Effective mass along ∇x from the ground state's density, in a hexagonal lattice with space group P622

In the infinite continuum, H = −∇² + (∇²√ρ)/√ρ has ground state √ρ, where

ρ = 1 + 0.3 C₁ + 0.2 C₂
C₁ = [cos x + cos y + cos(x − y)] cos z
C₂ = [cos(3x − 2y) − cos(3x − y) − cos(2x − 3y) + cos(2x + y) + cos(x − 3y) − cos(x + 2y)] sin z

The coordinates are the phases of the reciprocal basis vectors, in which ∇² = ∂x² + ∂x∂y + ∂y² + 1.5∂z². For small k along ∇x the lowest band is φ|k|². Bound φ = m/m*, which is also a mean-field condensate's superfluid fraction at this density.

Bounds and percentage ranges are rounded outwards (lower limits down, upper ones up). Percentages come from the printed numbers.

For periodic u, the state √ρ exp(iκ(x + u)) has energy κ²J, where J = ⟨ρ|∇(x + u)|²⟩ is a mean over the cell. The best u is exact to order κ², so φ = min J. Subdividing the cell proves 0.09 ≤ ρ ≤ 1.91, so φ ≥ 0.09. By Cauchy–Schwarz, any conserved current also gives a lower bound. A uniform one gives φ ≥ 1/⟨1/ρ⟩ ≥ 0.83. At fixed x, ρ averages to 1, so no u(x) improves on φ ≤ 1.

Any u has a residual r = ∇·ρ∇(x + u), and correcting it would lower J by exactly ⟨r (−∇·ρ∇)⁻¹ r⟩. Replacing ρ there by its extremes puts the minimum between J − R/0.09 and J − R/1.91, where R = ⟨r (−∇²)⁻¹ r⟩. These 29 waves are needed, with −∇²f = tf:

wave | t | mean square
f₁ = sin x cos z | 2.5 | 1/4
f₂ = sin y cos z + sin(x − y) cos z | 2.5 | 1/2
f₃ = sin(3x − y) sin z − sin(2x + y) sin z | 8.5 | 1/2
f₄ = sin(3x − 2y) sin z − sin(x + 2y) sin z | 8.5 | 1/2
f₅ = sin(2x − 3y) sin z + sin(x − 3y) sin z | 8.5 | 1/2
f₆ = sin y + sin(x − y) | 1 | 1
f₇ = sin(3x − 2y) + sin(x + 2y) | 7 | 1
f₈ = sin(2x − 3y) − sin(x − 3y) | 7 | 1
f₉ = sin y cos 2z + sin(x − y) cos 2z | 7 | 1/2
f₁₀ = sin(2x − y) sin 2z − sin(x + y) sin 2z | 9 | 1/2
f₁₁ = sin(4x − 2y) + sin(2x + 2y) | 12 | 1
f₁₂ = sin(3x − 2y) sin 2z − sin(x + 2y) sin 2z | 13 | 1/2
f₁₃ = sin(3x − 2y) cos 2z + sin(x + 2y) cos 2z | 13 | 1/2
f₁₄ = sin(2x − 3y) cos 2z − sin(x − 3y) cos 2z | 13 | 1/2
f₁₅ = sin 4y + sin(4x − 4y) | 16 | 1
f₁₆ = sin(4x − 2y) sin 2z − sin(2x + 2y) sin 2z | 18 | 1/2
f₁₇ = sin(4x − 2y) cos 2z + sin(2x + 2y) cos 2z | 18 | 1/2
f₁₈ = sin(4x − y) sin 2z − sin(3x + y) sin 2z | 19 | 1/2
f₁₉ = sin(5x − y) + sin(4x + y) | 21 | 1
f₂₀ = sin(5x − 4y) + sin(x + 4y) | 21 | 1
f₂₁ = sin 4y cos 2z + sin(4x − 4y) cos 2z | 22 | 1/2
f₂₂ = sin 5x | 25 | 1/2
f₂₃ = sin(6x − 3y) + sin(3x + 3y) | 27 | 1
f₂₄ = sin(5x − y) cos 2z + sin(4x + y) cos 2z | 27 | 1/2
f₂₅ = sin(5x − 4y) cos 2z + sin(x + 4y) cos 2z | 27 | 1/2
f₂₆ = sin(6x − 2y) + sin(4x + 2y) | 28 | 1
f₂₇ = sin 5x cos 2z | 31 | 1/4
f₂₈ = sin(6x − 3y) cos 2z + sin(3x + 3y) cos 2z | 33 | 1/2
f₂₉ = sin(6x − 2y) cos 2z + sin(4x + 2y) cos 2z | 34 | 1/2

∇x·∇C₁ = −f₁ − 0.5 f₂ and ∇x·∇C₂ = 2.5 f₃ − 2 f₄ + 0.5 f₅. So u = 0 has r = −0.3 f₁ − 0.15 f₂ + 0.5 f₃ − 0.4 f₄ + 0.1 f₅ and R = 0.3²×(1/4)/2.5 + 0.15²×(1/2)/2.5 + 0.5²×(1/2)/8.5 + 0.4²×(1/2)/8.5 + 0.1²×(1/2)/8.5 ≈ 0.03821, giving 0.575 ≤ φ ≤ 0.980, which gains nothing from below. Next vary u in f₃.

−∇·(C₁∇f₃) = (15/8) f₁₀ + (19/8) f₁₂ + 3 f₁₆ + (25/8) f₁₈
−∇·(C₂∇f₃) = (1/8) f₆ − (7/8) f₇ − (7/8) f₈ − (7/8) f₉ + (3/2) f₁₁ + (13/8) f₁₃ + (13/8) f₁₄ + 2 f₁₅ − (9/4) f₁₇ − (21/8) f₁₉ − (21/8) f₂₀ − (11/4) f₂₁ + (25/4) f₂₂ + (27/8) f₂₃ + (27/8) f₂₄ + (27/8) f₂₅ − (7/2) f₂₆ − (31/4) f₂₇ − (33/8) f₂₈ + (17/4) f₂₉

With coefficient c₃, J = 1 − 0.5 c₃ + 4.25 c₃². Near its minimum, u = 0.059 f₃ has J ≈ 0.985 and
r = −0.3 f₁ − 0.15 f₂ − 0.0015 f₃ − 0.4 f₄ + 0.1 f₅ − 0.001475 f₆ + 0.010325 f₇ + 0.010325 f₈ + 0.010325 f₉ − 0.0331875 f₁₀ − 0.0177 f₁₁ − 0.0420375 f₁₂ − 0.019175 f₁₃ − 0.019175 f₁₄ − 0.0236 f₁₅ − 0.0531 f₁₆ + 0.02655 f₁₇ − 0.0553125 f₁₈ + 0.030975 f₁₉ + 0.030975 f₂₀ + 0.03245 f₂₁ − 0.07375 f₂₂ − 0.039825 f₂₃ − 0.039825 f₂₄ − 0.039825 f₂₅ + 0.0413 f₂₆ + 0.09145 f₂₇ + 0.048675 f₂₈ − 0.05015 f₂₉.
Then R ≈ 0.0245 (its largest parts being 38% from f₄, 37% from f₁ and 18% from f₂), so 0.71 ≤ φ ≤ 0.98. The best u has the symmetry of ∇x·∇ρ, and all such waves up to a cutoff give:

symmetrized waves in u | J ≤ | φ ≥ | φ ≤ | width/(1 − φ) | time
26 with t ≤ 8.5 | 0.962 | 0.937 | 0.961 | 59% | 1 ms
59 with t ≤ 14.5 | 0.961 | 0.942 | 0.961 | 46% | 2 ms
135 with t ≤ 26.5 | 0.9599 | 0.9507 | 0.9595 | 21% | 3 ms
303 with t ≤ 44.5 | 0.9590 | 0.9577 | 0.9590 | 3.2% | 8 ms

So 1.0427 ≤ m*/m ≤ 1.0442. The table's percentages take 1 − φ as 0.041. Second order in ρ − 1 gives 1 − 0.03821, which is provably too high, by 6.8% to 9.7% of 1 − φ. Along ∇z, φ lies in [0.9442, 0.9443], so that direction is heavier.

Changing the modulation gives:

ρ | second order | certified φ
1 + 0.15 C₁ + 0.1 C₂ | 0.9904 | [0.9902, 0.9903]
1 + 0.2 C₂ | 0.9753 | [0.9733, 0.9738]
1 + 0.3 C₁ | 0.9865 | [0.9858, 0.9859]